A band-filling lower bound for the Kondo lattice model on the checkerboard lattice at n = 3/2

Spin-½ electrons move on an infinite two-dimensional lattice with sites A and B in each cell. Each site i also has a localized spin ½, labelled i′. Each cell's bonds, with the far end's cell offset in brackets, are of two types:
  α (sides): A–B, A–B(1,0), B–A(0,1), A–B(1,−1)
  β (diagonals): A–A(1,0), B–B(0,1)
Each site has six bonds.

  H = −Σ_bonds t T_ij + Σ_sites J_K S_i·S_i′,

with T_ij = Σ_σ (c†_iσ c_jσ + h.c.), n_i = n_i↑ + n_i↓ and S_i the spin at i. Here t = 1 and J_K = 0.5. There are n = 3/2 electrons per site, or 3 per cell, and e is the ground-state energy per site. How well does Pauli's principle for composite fermions bound e?

Bounds are rounded outwards (lower ones down, upper ones up), and a tiny safety margin can shift even round values. Gaps and percentages come from the printed numbers.

All sites are equivalent, so a ground state averaged over lattice symmetries and spin rotations has ⟨n_iσ⟩ = 3/4. Let F_i = (S_i′·σ)c_i, with σ the Pauli matrices, and y = S_i·S_i′. Summed over spin, c†F = 2y and F†F = (3/4)n_i − 2y. The mean anticommutators are 1 for c and 3/4 − 2⟨y⟩ for F, with no cross term, and ⟨y⟩ ≥ −3/8 makes the latter at most 3/2. For any μ and λ, H − (μ − 3λ/4)N is a quadratic form in (c, F), and each level ε of the hopping matrix gives it the block [[ε − μ, 0.125 + λ/2], [0.125 + λ/2, λ]]. Since 0 ≤ A†A ≤ {A, A†} for any sum A of these operators, the matching block of occupations lies between 0 and diag(1, 3/2). Its least energy f is the sum of the negative eigenvalues of that diagonal matrix times the form's block. They solve E² − τE + D = 0, with τ the product's trace and D its determinant. With both spins,
  e ≥ 1.5μ − 1.125λ + 2 avg f(ε),
where avg is the mean over the levels.

At wave vector k the levels solve ε² + (2 cos k₁ + 2 cos k₂)ε − 4 − 4 cos k₁ − 4 cos k₂ = 0. Let w sum the products of t over the walks of j steps from A to each site. By j:
    1: 1 on A(−1,0), B(0,−1), B, B(1,−1), A(1,0), B(1,0). Σw² = 6.
    2: 6 on A; 2 on 8 sites; 1 on 14 sites. Σw² = 82.
    3: 14 on 4 sites; 13 on A(−1,0), A(1,0); 12 on A; 8 on A(0,−1), A(0,1); 6 on 4 sites; 5 on 8 sites; 4 on A(−2,0), A(2,0); 2 on 10 sites; 1 on 14 sites. Σw² = 1824.
    4: 82 on A; 58 on 4 sites; 54 on A(−1,0), A(1,0); 50 on A(0,−1), A(0,1); 36 on 4 sites; 32 on 8 sites; 26 on A(−2,0), A(2,0); 14 on 10 sites; 10 on 4 sites; 8 on 8 sites; 6 on A(−3,0), A(3,0); 3 on 16 sites; 2 on A(0,−3), A(0,3); 1 on 14 sites. Σw² = 48850.
    5: 340 on A; 312 on 4 sites; 288 on A(−1,0), A(1,0); 252 on A(0,−1), A(0,1); 200 on 4 sites; 176 on 8 sites; 140 on A(−2,0), A(2,0); 100 on A(0,−2), A(0,2); 98 on 4 sites; 96 on 4 sites; 74 on 4 sites; 60 on 8 sites; 45 on A(−3,0), A(3,0); 30 on 4 sites; 28 on 8 sites; 26 on 4 sites; 20 on A(0,−3), A(0,3); 14 on 4 sites; 11 on 8 sites; 8 on A(−4,0), A(4,0); 6 on 8 sites; 4 on 16 sites; 2 on A(0,−4), A(0,4); 1 on 14 sites. Σw² = 1410736.
The moment M_j = avg ε^j is (−1)^j w at the start, and M_2j = Σw². These and longer walks give M_1 = 0, M_2 = 6, M_3 = −12, M_4 = 82, M_5 = −340, M_6 = 1824, M_7 = −9184 and M_8 = 48850.

A site's |t| add up to 6, so x = ε/6 lies in [−1, 1], and any polynomial p(x) ≤ f there gives a bound. It suffices that p ≤ 0, p ≤ τ and p² − τp + D ≥ 0, which exact root isolation confirms. The mean of x^j is M_j/6^j, shown rounded where it is long.
  μ = 1.4, λ = 0: τ = ε − 1.4, D = −3/128, p = −3.171x² + 4.48x − 1.591, and 2.1 + 2(−1.591 − 3.171 × 1/6) gives e ≥ −2.1390.
  μ = 1.9, λ = 0: τ = ε − 1.9, D = −3/128, p = −4.89x⁴ − 5.814x³ − 1.099x² + 6.357x − 1.937, and 2.85 + 2(−1.937 − 1.099 × 1/6 − 5.814 × (−1/18) − 4.89 × 41/648) gives e ≥ −1.3632.
  μ = 2, λ = 0: τ = ε − 2, D = −3/128, p = −13.87x⁶ − 27.579x⁵ − 14.848x⁴ + 0.73x³ + 1.784x² + 6.02x − 2.083, and 3 + 2(−2.083 + 1.784 × 1/6 + 0.73 × (−1/18) − 14.848 × 41/648 − 27.579 × (−0.0437243) − 13.87 × 19/486) gives e ≥ −1.2041.
For the last, with each entry rounded from its exact value:
ε | τ | D | roots | f | p
−6 | −8.000 | −0.023 | −8.003, 0.003 | −8.003 | −8.188
−4.5 | −6.500 | −0.023 | −6.504, 0.004 | −6.504 | −6.524
−3 | −5.000 | −0.023 | −5.005, 0.005 | −5.005 | −5.021
−1.5 | −3.500 | −0.023 | −3.507, 0.007 | −3.507 | −3.522
0 | −2.000 | −0.023 | −2.012, 0.012 | −2.012 | −2.083
1.5 | −0.500 | −0.023 | −0.543, 0.043 | −0.543 | −0.543
3 | 1.000 | −0.023 | −0.023, 1.023 | −0.023 | −0.542
4.5 | 2.500 | −0.023 | −0.009, 2.509 | −0.009 | −9.968
6 | 4.000 | −0.023 | −0.006, 4.006 | −0.006 | −49.846

Upper bounds come from trial states. Uncorrelated sites, filled at random so as to minimize just the on-site terms, have energy −0.1875. A Fermi sea among frozen local spins (a net spin of 0.25 per site) gives e ≤ −1.0624. Separate strips holding 2/3 of the bonds, in matrix-product states of bond dimension 50, give e ≤ −1.0449. A gap is the distance from a lower bound to −1.0624, relative to the energy −0.1875 + 1.0624 = 0.8749 gained over the uncorrelated sites.

Higher degrees use longer walks:
highest degree allowed | μ | λ | lower bound | gap | seconds
2 | 1.4 | 0 | −2.1390 | 123% | 0.3
4 | 1.9 | 0 | −1.3632 | 34% | 0.2
6 | 2 | 0 | −1.2041 | 16% | 0.3
8 | 2 | 0 | −1.1723 | 13% | 0.3
12 | 2.01 | −0.01 | −1.1627 | 11% | 0.5
16 | 2.01 | −0.01 | −1.1627 | 11% | 0.8
24 | 2.01 | −0.01 | −1.1616 | 11% | 4

Bounding the two parts of H separately gives −1.0159 for the free band (at degree 24) and −0.1875 for the on-site term, or −1.2034 together, a gap of 16%. The table's last row closes 30% of that. With λ = 0, which leaves out the identity for F†F, degree 24 gives −1.1640 in place of −1.1616.

Anderson's bound instead spreads one cell of H − μN over equivalent terms of an operator h on the sites A01 B10 A11 B11, numbered from 1, and takes its lowest level over all particle numbers. Sites are named by position, so B10 is site B of cell (1,0). The best weights, at μ = 2.17, round to
  h = −4(T_12 + T_14 + T_23 + T_34)/4 − 2(T_13 + T_24)/2 + (S_1·S_1′ + S_2·S_2′ + S_3·S_3′ + S_4·S_4′)/4 − 4.34(n_1 + n_2 + n_3 + n_4)/4.
With 0, 1, 2, … electrons the lowest levels are about 0.00, −4.18, −8.18, −8.45, −8.73, −8.882, −8.885, −8.78, −8.68. The proved minimum gives e ≥ [−8.8851 + 2.17 × 3]/2 ≥ −1.1876.
Below, n varies, and new upper bounds are from mean-field states.
n | separate parts | degree 24 | cluster | upper bound
1 | −2.3758 | −2.0639 | −2.1932 | −2.0046
5/4 | −1.7940 | −1.6653 | −1.7285 | −1.5346
3/2 | −1.2034 | −1.1616 | −1.1876 | −1.0624
7/4 | −0.6076 | −0.5979 | −0.5938 | −0.5312
The cluster beats the degree-24 bound at n = 7/4.

Result: −1.1616 ≤ e ≤ −1.0624, a gap of 11%. The lower bound comes from band filling at degree 24, by a separate certificate that is not shown.